Order of two Bloch levels at Y in an orthorhombic lattice with space group Pmn2₁

A particle in the infinite continuum has H = −∇² + V, with

V = 0.6 C₁ − 0.4 C₂ + 0.4 C₃ + 0.8 C₄
C₁ = cos x cos z
C₂ = cos x sin z
C₃ = cos y
C₄ = sin y sin z

The coordinates are the phases bᵢ·r of the cell's reciprocal basis, so ∇² = ∂x² + 1.5∂y² + 0.5∂z², with energies in units of ħ²b₁²/2m. Reciprocal vectors G = (h, j, l) have integer entries, and |G|² = h² + 1.5j² + 0.5l².

At Bloch vector k = (0, 1/2, 0), sector A is even under (x, y, z) → (−x, y, z), and odd under (−x + π, −y, z + π). Sector B is even under (−x + π, −y, z + π) and (−x, y, z). Bound their lowest levels, E_A and E_B, and Δ = E_B − E_A.

Bounds are rounded outwards (lower ones down, upper ones up). Percentages, and bounds on Δ for this V, come from the printed numbers.

Term by term V ≥ −(0.6×1 + 0.4×1 + 0.4×1 + 0.8×1) = −2.2, and subdividing the cell proves V ≥ v = −1.45.

Sector A has symmetrized waves of kinetic energy 0.375, 0.875, 0.875, …, of which eleven are needed.

function | kinetic energy t | mean square
f₁ = sin(y/2) | 0.375 | 1/2
f₂ = cos(y/2) sin z | 0.875 | 1/4
f₃ = cos x cos(y/2) | 1.375 | 1/4
f₄ = cos x sin(y/2) sin z | 1.875 | 1/8
f₅ = cos x sin(y/2) cos z | 1.875 | 1/8
f₆ = sin(y/2) cos 2z | 2.375 | 1/4
f₇ = cos x cos(y/2) cos 2z | 3.375 | 1/8
f₈ = cos x cos(y/2) sin 2z | 3.375 | 1/8
f₉ = sin(3y/2) | 3.375 | 1/2
f₁₀ = cos(3y/2) sin z | 3.875 | 1/4
f₁₁ = sin(3y/2) cos 2z | 5.375 | 1/4

C₁f₁ = f₅
C₂f₁ = f₄
C₃f₁ = −(1/2) f₁ + (1/2) f₉
C₄f₁ = (1/2) f₂ − (1/2) f₁₀
Vf₁ = −0.2 f₁ + 0.4 f₂ − 0.4 f₄ + 0.6 f₅ + 0.2 f₉ − 0.4 f₁₀
C₁f₂ = (1/2) f₈
C₂f₂ = (1/2) f₃ − (1/2) f₇
C₃f₂ = (1/2) f₂ + (1/2) f₁₀
C₄f₂ = (1/4) f₁ − (1/4) f₆ + (1/4) f₉ − (1/4) f₁₁
Vf₂ = 0.2 f₁ + 0.2 f₂ − 0.2 f₃ − 0.2 f₆ + 0.2 f₇ + 0.3 f₈ + 0.2 f₉ + 0.2 f₁₀ − 0.2 f₁₁

So f₁ has energy θ = 0.375 − 0.2 = 0.175, and squared couplings (after normalization) w₂ = 0.4²/2 = 0.08, w₄ = 0.4²/4 = 0.04, w₅ = 0.6²/4 = 0.09, w₉ = 0.2² = 0.04 and w₁₀ = 0.4²/2 = 0.08. Orthogonal to f₁ and f₂, H ≥ t + v ≥ 0.875 − 1.45 = −0.575. So E = −0.576 is a lower bound if the Schur complement of H − E on f₁ and f₂ is nonnegative. Each other function lowers that by at most the product of its couplings over t + v − E, which leaves 1/2 × [[a, b], [b, c]], with
a = 0.751 − 0.13/1.001 − 0.04/2.501 − 0.08/3.001 ≥ 0.5784
c = 0.8255 − 0.02/0.501 − 0.02/1.501 − 0.0725/2.501 − 0.02/3.001 − 0.02/4.501 ≥ 0.7321
|b| = |0.2 − 0.04/2.501 + 0.04/3.001| ≤ 0.1974
As a > 0 and ac ≥ b², E_A ≥ −0.576. From above, f₁ + u f₂ has energy (0.175 + 0.4 u + 0.5375 u²)/(1 + 0.5 u²), and u = −0.41 gives E_A ≤ 0.094.

Sector B starts at t = 0.375, 0.875, 0.875, …, of which eleven are needed.

function | t | mean square
g₁ = cos(y/2) | 0.375 | 1/2
g₂ = sin(y/2) sin z | 0.875 | 1/4
g₃ = cos x sin(y/2) | 1.375 | 1/4
g₄ = cos x cos(y/2) cos z | 1.875 | 1/8
g₅ = cos x cos(y/2) sin z | 1.875 | 1/8
g₆ = cos(y/2) cos 2z | 2.375 | 1/4
g₇ = cos x sin(y/2) sin 2z | 3.375 | 1/8
g₈ = cos x sin(y/2) cos 2z | 3.375 | 1/8
g₉ = cos(3y/2) | 3.375 | 1/2
g₁₀ = sin(3y/2) sin z | 3.875 | 1/4
g₁₁ = cos(3y/2) cos 2z | 5.375 | 1/4

C₁g₁ = g₄
C₂g₁ = g₅
C₃g₁ = (1/2) g₁ + (1/2) g₉
C₄g₁ = (1/2) g₂ + (1/2) g₁₀
Vg₁ = 0.2 g₁ + 0.4 g₂ + 0.6 g₄ − 0.4 g₅ + 0.2 g₉ + 0.4 g₁₀
C₁g₂ = (1/2) g₇
C₂g₂ = (1/2) g₃ − (1/2) g₈
C₃g₂ = −(1/2) g₂ + (1/2) g₁₀
C₄g₂ = (1/4) g₁ − (1/4) g₆ − (1/4) g₉ + (1/4) g₁₁
Vg₂ = 0.2 g₁ − 0.2 g₂ − 0.2 g₃ − 0.2 g₆ + 0.3 g₇ + 0.2 g₈ − 0.2 g₉ + 0.2 g₁₀ + 0.2 g₁₁

Here θ = 0.375 + 0.2 = 0.575, and w₂ = 0.4²/2 = 0.08, w₄ = 0.6²/4 = 0.09, w₅ = 0.4²/4 = 0.04, w₉ = 0.2² = 0.04 and w₁₀ = 0.4²/2 = 0.08. Keeping g₁ and g₂, with E = −0.58 below 0.875 − 1.45:
a = 1.155 − 0.13/1.005 − 0.04/2.505 − 0.08/3.005 ≥ 0.983
c = 0.6275 − 0.02/0.505 − 0.02/1.505 − 0.0725/2.505 − 0.02/3.005 − 0.02/4.505 ≥ 0.534
|b| = |0.2 + 0.04/2.505 − 0.04/3.005| ≤ 0.203
As a > 0 and ac ≥ b², E_B ≥ −0.58. From above, g₁ + u g₂ has energy (0.575 + 0.4 u + 0.3375 u²)/(1 + 0.5 u²), and u = −1.2 gives E_B ≤ 0.34.

So far −0.674 ≤ Δ ≤ 0.916, which leaves the order open. Now let P project on a sector's n functions of least kinetic energy, listed above or not. Ritz's upper bound ignores the rest. Schur's lower bound keeps the couplings to them, but lowers V to −1.45 among them. Aronszajn's lowers W = V + 1.45 ≥ 0 to WP(PWP)⁻¹PW, and also bounds the second level, which Temple's inequality needs.

sector | n | Ritz (upper) | Schur | Aronszajn | Temple | (upper − best lower)/splitting | time
A | 1 | 0.18 | −0.69 | −0.62 | no bound | 364% | 6 ms
A | 3 | 0.10 | −0.22 | −0.16 | no bound | 118% | 5 ms
A | 8 | 0.014 | −0.045 | −0.041 | −0.173 | 25% | 6 ms
A | 21 | −0.0222 | −0.0245 | −0.0244 | −0.0353 | 1.0% | 8 ms
A | 50 | −0.023967 | −0.024013 | −0.024013 | −0.024515 | 0.021% | 12 ms
A | 114 | −0.02400759 | −0.02400765 | −0.02400765 | −0.02400884 | 2.7×10⁻⁵% | 31 ms
B | 1 | 0.58 | −0.66 | −0.60 | no bound | 537% | 5 ms
B | 3 | 0.34 | −0.25 | −0.15 | no bound | 223% | 6 ms
B | 8 | 0.253 | 0.159 | 0.168 | −0.653 | 39% | 6 ms
B | 21 | 0.2004 | 0.1938 | 0.1942 | 0.1074 | 2.8% | 7 ms
B | 50 | 0.195589 | 0.195565 | 0.195566 | 0.194760 | 0.010% | 12 ms
B | 114 | 0.19556828 | 0.19556813 | 0.19556813 | 0.19555883 | 6.8×10⁻⁵% | 30 ms

Hence 0.21957572 ≤ Δ ≤ 0.21957593, and A is lower. Among all the levels at this k (uncertified), E_A is band 1 and E_B is band 2.

First-order perturbation theory gives Δ = 0.4. Second order gives 0.175 − 0.08/0.5 − 0.13/1.5 − 0.04/3 − 0.08/3.5 ≈ −0.108 for A, which is provably too low, by about 38% of |Δ|. For B it gives 0.575 − 0.08/0.5 − 0.13/1.5 − 0.04/3 − 0.08/3.5 ≈ 0.292, which is provably too high, by about 44% of |Δ|.

By Hellmann–Feynman, ⟨C⟩ is a level's slope in that term's amplitude. The means in the converged states are uncertified, and the last column is proved.

term | mean in f₁ | in state A | in g₁ | in state B | Δ without the term
C₁ | 0 | −0.17 | 0 | −0.15 | [0.211, 0.212]
C₂ | 0 | 0.15 | 0 | 0.26 | [0.244, 0.245]
C₃ | −1/2 | −0.47 | 1/2 | −0.05 | [−0.000001, 0.000001]
C₄ | 0 | −0.25 | 0 | −0.42 | [0.372, 0.373]